He₂³⁺ at a bond length of 15, lowest πu state: bounding the mean of (2z² − x² − y²)/2 from both sides by a moment bootstrap

An electron moves around two fixed nuclei on the z axis: A, of charge 2, at z = −7.5, and B, of charge 2, at z = 7.5. Its distances are a from A and b from B. E is the lowest level with angular momentum 1 about the z axis. In atomic units, without the constant Coulomb energy between A and B,
  H = −∇²/2 + V, with V = −2/a − 2/b.
Take it as known from a trial state that E ≤ −0.632845. The trial state's other means are not bounds, however. The task is to bound the mean of (2z² − x² − y²)/2 in the exact state, without a basis set.

Use the prolate spheroidal coordinates λ = (a + b)/15 and μ = (a − b)/15, and let p = λ² − μ², so that λ ≥ 1, −1 ≤ μ ≤ 1 and V = −8λ/(15p). The lowest state is unique and has no nodes beyond those that its symmetry forces, so it is χ times a function of λ and μ that is even in μ, where χ = x + iy. As ∇²χ = 0, ∇²(χf) = χΔf, where Δf = ∇²f + 2∇χ·∇f/χ. Then
  |∇λ|² = 4(λ² − 1)/(225p), |∇μ|² = 4(1 − μ²)/(225p), ∇λ·∇μ = 0, Δλ = 16λ/(225p), Δμ = −16μ/(225p).
The quantity to bound is the mean of O = 225/8 − 225λ²/8 − 225μ²/8 + 675λ²μ²/8. In the trial state, which comes from a large variational calculation, this mean is about 53.5 (computed).

Let ψ be the lowest state, ⟨X⟩ the mean of X with weight |ψ|², and g = ∇ ln(ψ/χ). For any function f, ⟨f(H − E)⟩ = 0, which after integrating by parts reads
  ⟨f|g|²/2 + f(V − E) − Δf/4⟩ = 0.
For any vector field Y, integrating by parts gives
  ⟨Y·g + div Y/2⟩ = 0,
where div includes the weight |χ|², so that div(h∇v) = ∇h·∇v + hΔv. Here Y and ∇f must stay bounded near the charges, have no jumps, and grow at most like a power, so that no boundary term is left. The bootstrap keeps a few of these identities, forgets that they come from a wave function, and allows any probability distribution of the configuration and of g that satisfies them. The bound is the most extreme mean of any allowed distribution. An identity that this distribution already satisfies can't improve it alone. One that it violates may not either, if other distributions tie with it. To prove a bound, add the identities with multipliers, so that f and Y become sums. Completing the square in g gives
  ⟨f(V − E) − Δf/4 + div Y/2 − |Y|²/(2f)⟩ ≤ 0, provided that f ≥ 0.
As f ≥ 0, this stays true with E raised to −0.632845. Call the function in these brackets U. Then if O + U ≥ C everywhere, ⟨O⟩ ≥ C, and if O − U ≤ C everywhere, ⟨O⟩ ≤ C. “Proved” means that this was verified rigorously for all configurations by Bernstein subdivision. Proved bounds are rounded outwards. Limits are for ε → 0⁺, and a vanishing probability can still add to a mean that is large there. The distributions are rounded, so they meet even the kept identities only to within about 3% of their terms.

Each round scans a list of 26 simple identities for single additions, taking each f with its matching Y. It also looks for groups, by adding all the identities up to some degree and, if they gain, dropping the least useful in turn. It sets aside additions that gain too little, are numerically doubtful, or would bring more than 6 new identities or 14 in all. Of the rest it keeps the one with the largest estimate of ln(old gap/new gap)/(n + 1), even if another has a better bound. Here n is the number of identities added, and the gap is to the trial state's mean of O. Any other additions shown are picked afterwards, and only if their bounds are worse and don't nearly tie. The tests on the distributions also come afterwards, and play no part in the choice.

First the lower bound. Start with (1) and (2):
  (1) f = 1: ⟨|g|²⟩/2 − 8⟨λ/p⟩/15 − E = 0.
  (2) Y = ∇λ: ⟨∇λ·g⟩ + 8⟨λ/p⟩/225 = 0.
No bound is found with these alone, so the search first adds (3) and (4):
  (3) f = λ³: ⟨λ³|g|²⟩/2 + 2⟨λ/p⟩/75 − 2⟨λ³/p⟩/25 − 8⟨λ⁴/p⟩/15 − E⟨λ³⟩ = 0.
  (4) Y = λ³∇λ: ⟨λ³∇λ·g⟩ + 14⟨λ⁴/p⟩/225 − 2⟨λ²/p⟩/75 = 0.
With f = 90λ³ − 88 and Y = (700λ³ − 500)∇λ, ⟨O⟩ ≥ 1 is proved.
The allowed distribution with the smallest ⟨O⟩ is about this one (computed), which no wave function has:
  probability 0.72 at λ = 1.11, μ = 0 (in the midplane), with g = −13∇λ
  probability 0.17 at λ = 1.037, μ = 1 (on the axis, 0.28 from B), with g = −22.7∇λ
  probability 0.11 at λ = 1.4, μ = 0 (in the midplane), with g = −8.94∇λ

Round 1. Some of the candidate identities, tested on this distribution with E = −0.632845:
  (5) f = μ²: ⟨μ²|g|²⟩/2 − 2⟨1/p⟩/225 + 2⟨μ²/p⟩/45 − 8⟨λμ²/p⟩/15 − E⟨μ²⟩ = 0.
    Here the left side is 0.78 − 0.03 + 0.10 − 1.25 + 0.11 ≈ −0.29.
  (6) Y = μ²∇λ: ⟨μ²∇λ·g⟩ + 8⟨λμ²/p⟩/225 = 0.
    Here the left side is −0.0686 + 0.0832 ≈ 0.0146.
  (7) f = λ: ⟨λ|g|²⟩/2 − 4⟨λ/p⟩/225 − 8⟨λ²/p⟩/15 − E⟨λ⟩ = 0.
    Here the left side is 1.09 − 0.05 − 1.74 + 0.71 ≈ 0.01.
  (8) Y = λ∇λ: ⟨λ∇λ·g⟩ + 2⟨λ²/p⟩/45 − 2⟨1/p⟩/225 = 0.
    Here the left side is −0.118 + 0.145 − 0.026 ≈ 0.001.
  (9) Y = λ²μ∇μ: ⟨λ²μ∇μ·g⟩ + 2⟨λ²/p⟩/225 − 2⟨λ²μ²/p⟩/45 = 0.
    Here the left side is 0 + 0.029 − 0.108 ≈ −0.079.
  (10) Y = λ²∇λ: ⟨λ²∇λ·g⟩ + 4⟨λ³/p⟩/75 − 4⟨λ/p⟩/225 = 0.
    Here the left side is −0.129 + 0.185 − 0.055 ≈ 0.001.
  (11) Y = μ∇μ: ⟨μ∇μ·g⟩ + 2⟨1/p⟩/225 − 2⟨μ²/p⟩/45 = 0.
    Here the left side is 0 + 0.026 − 0.100 ≈ −0.074.
Adding identities to those kept so far would give (computed):
  (5) and (6): ⟨O⟩ ≥ 11
  (7) and (8): ⟨O⟩ ≥ 4
  (9): ⟨O⟩ ≥ 41
  (10): no gain (meaning under about 1% of what is left to gain)
  (11): ⟨O⟩ ≥ 40
Keep (9). With f = 160λ³ − 17 and Y = (140 + 1300λ³)∇λ − 1100λ²μ∇μ, ⟨O⟩ ≥ 40.2 is proved.
The allowed distribution with the smallest ⟨O⟩ is about this one (computed), which no wave function has:
  probability 0.891 at λ = 1.099, μ = 0.85 (1.9 from B), with g = −9.55∇λ + 5.78∇μ
  probability 0.081 at λ = 1.6, μ = 0 (in the midplane), with g = −8.56∇λ
  probability 0.028 at λ = 1.15, μ = 1 (on the axis, 1.1 from B), with g = −9.35∇λ + 6.43∇μ

Round 2. Some of the candidate identities, tested on this distribution with E = −0.632845:
  (11) as above.
    Here the left side is 0.0445 + 0.0174 − 0.0628 ≈ −0.0009.
  (12) Y = λμ²∇λ: ⟨λμ²∇λ·g⟩ + 2⟨λ²μ²/p⟩/45 − 2⟨μ²/p⟩/225 = 0.
    Here the left side is −0.0568 + 0.0763 − 0.0126 ≈ 0.0069.
  (7) as above.
    Here the left side is 0.58 − 0.04 − 1.29 + 0.72 ≈ −0.03.
  (8) as above.
    Here the left side is −0.089 + 0.107 − 0.017 ≈ 0.001.
Adding identities to those kept so far would give (computed):
  (11): no gain
  (12): ⟨O⟩ ≥ 45.5
  (7) and (8): ⟨O⟩ ≥ 42.8
Keep (12). With f = 167 + 55λ³ and Y = (770 + 400λ³ + 1000λμ²)∇λ − 1300λ²μ∇μ, ⟨O⟩ ≥ 45.3 is proved.
One more round was tried, but did not end in a better proved bound.

Now the upper bound. Start with (1) and (2).
No bound is found with these alone, so the search first adds (3) and (4).
With f = 70λ³ − 69 and Y = (200λ³ − 50)∇λ, ⟨O⟩ ≤ 124 is proved.
The allowed distribution with the largest ⟨O⟩ is about this one (computed), which no wave function has:
  probability 0.972 at λ = 1.49, μ = 1 (on the axis, 3.7 from B), with g = −3.76∇λ
  probability 0.028 at λ = 1.01, μ = 1 (on the axis, 0.075 from B), with g = −50∇λ

Round 1. Some of the candidate identities, tested on this distribution with E = −0.632845:
  (11) as above.
    Here the left side is 0 + 0.0195 − 0.0973 ≈ −0.0778.
  (9) as above.
    Here the left side is 0 + 0.028 − 0.142 ≈ −0.114.
  (8) as above.
    Here the left side is −0.122 + 0.142 − 0.019 ≈ 0.001.
Adding identities to those kept so far would give (computed):
  (11): ⟨O⟩ ≤ 73
  (9): ⟨O⟩ ≤ 66
  (8): ⟨O⟩ ≤ 118
Keep (9). With f = 93 + 51λ³ and Y = (900 + 200λ³)∇λ − 1300λ²μ∇μ, ⟨O⟩ ≤ 66.5 is proved.
The allowed distribution with the largest ⟨O⟩ is about this one (computed), which no wave function has:
  probability 0.911 at λ = 1.139, μ = 0.89 (1.9 from B), with g = −7.1∇λ + 8.92∇μ
  probability 0.08 at λ = 1.8, μ = 1 (on the axis, 6.0 from B), with g = −5.29∇λ + 10.8∇μ
  probability 0.009 at λ = 1, μ = 0.9 (between A and B, 0.75 from B), with g = −7.64∇λ + 8.13∇μ

Round 2. Some of the candidate identities, tested on this distribution with E = −0.632845:
  (8) as above.
    Here the left side is −0.091 + 0.111 − 0.017 ≈ 0.003.
  (13) f = λ²μ²: ⟨λ²μ²|g|²⟩/2 − 2⟨λ²/p⟩/225 + 2⟨μ²/p⟩/225 − 8⟨λ³μ²/p⟩/15 − E⟨λ²μ²⟩ = 0.
    Here the left side is 0.59 − 0.02 + 0.01 − 1.26 + 0.76 ≈ 0.08.
  (14) Y = λ²μ²∇λ: ⟨λ²μ²∇λ·g⟩ + 4⟨λ³μ²/p⟩/75 − 4⟨λμ²/p⟩/225 = 0.
    Here the left side is −0.094 + 0.126 − 0.031 ≈ 0.001.
  (15) f = λ²: ⟨λ²|g|²⟩/2 + 2⟨1/p⟩/225 − 2⟨λ²/p⟩/45 − 8⟨λ³/p⟩/15 − E⟨λ²⟩ = 0.
    Here the left side is 0.73 + 0.02 − 0.11 − 1.56 + 0.92 ≈ 0.00.
  (10) as above.
    Here the left side is −0.112 + 0.156 − 0.038 ≈ 0.006.
  (11) as above.
    Here the left side is 0.0541 + 0.0168 − 0.0668 ≈ 0.0041.
  (7) as above.
    Here the left side is 0.62 − 0.04 − 1.33 + 0.75 ≈ 0.00.
Adding identities to those kept so far would give (computed):
  (8): ⟨O⟩ ≤ 66.0
  (13) and (14): ⟨O⟩ ≤ 56.4
  (10) and (15): ⟨O⟩ ≤ 66.0
  (11): ⟨O⟩ ≤ 64.5
  (7) and (8): ⟨O⟩ ≤ 66.0
Keep (13) and (14). Leaving one of them out would give, for example (computed):
  (13) alone: ⟨O⟩ ≤ 61.0
  (14) alone: ⟨O⟩ ≤ 65.7
With f = 11.6 + 48λ³ + 180λ²μ² and Y = (467 + 400λ³ + 1000λ²μ²)∇λ − 1800λ²μ∇μ, ⟨O⟩ ≤ 56.5 is proved.
The allowed distribution with the largest ⟨O⟩ is about this one (computed), which no wave function has:
  probability 0.83 at λ = 1.14, μ = 0.82 (2.4 from B), with g = −8.06∇λ + 7.99∇μ
  probability 0.17 at λ = 1.355, μ = 1 (on the axis, 2.7 from B), with g = −7.15∇λ + 7.16∇μ
  probability 0.86ε at λ = 1 + ε, μ = 1 (at B), with g = −7.79∇λ + 7.51∇μ
  probability 0.019ε³ at λ = 1/ε + 1, μ = 1 (far away, on the axis, on the side of B), with g = −8.33∇λ

Round 3. Some of the candidate identities, tested on this distribution with E = −0.632845:
  (16) Y = λμ∇μ: ⟨λμ∇μ·g⟩ + 2⟨λ/p⟩/225 − 2⟨λμ²/p⟩/45 = 0.
    Here the left side is 0.0576 + 0.0197 − 0.0764 ≈ 0.0009.
  (17) Y = λμ³∇μ: ⟨λμ³∇μ·g⟩ + 2⟨λμ²/p⟩/75 − 14⟨λμ⁴/p⟩/225 = 0.
    Here the left side is 0.0387 + 0.0459 − 0.0863 ≈ −0.0017.
  (11) as above.
    Here the left side is 0.0505 + 0.0174 − 0.0677 ≈ 0.0002.
  (8) as above.
    Here the left side is −0.094 + 0.112 − 0.017 ≈ 0.001.
Adding identities to those kept so far would give (computed):
  (16): no gain
  (17): ⟨O⟩ ≤ 55.11
  (11): ⟨O⟩ ≤ 56.03
  (8): ⟨O⟩ ≤ 56.24
Keep (17). With f = 31 + 7.2λ³ + 299λ²μ² and Y = (590 + 60λ³ + 2000λ²μ²)∇λ + (−1720λ²μ − 700λμ³)∇μ, ⟨O⟩ ≤ 55.15 is proved.
The allowed distribution with the largest ⟨O⟩ is left out, because once rounded it would make an addition that gains look useless.

Round 4. Some of the candidate identities:
  (18) f = λμ²: ⟨λμ²|g|²⟩/2 − 2⟨λ/p⟩/225 + 2⟨λμ²/p⟩/75 − 8⟨λ²μ²/p⟩/15 − E⟨λμ²⟩ = 0.
Adding identities to those kept so far would give (computed):
  (12) and (18): ⟨O⟩ ≤ 54.47
  (8): ⟨O⟩ ≤ 55.04
  (7) and (8): ⟨O⟩ ≤ 54.90
Keep (12) and (18). Leaving one of them out would give, for example (computed):
  (12) alone: ⟨O⟩ ≤ 55.02
  (18) alone: no gain
With f = 26.9 + 1.3λ³ + 210λμ² + 210λ²μ² and Y = (184 + 10λ³ + 2400λμ² + 1000λ²μ²)∇λ + (−1830λ²μ − 1200λμ³)∇μ, ⟨O⟩ ≤ 54.5 is proved.

Together, 45.3 ≤ ⟨O⟩ ≤ 54.5.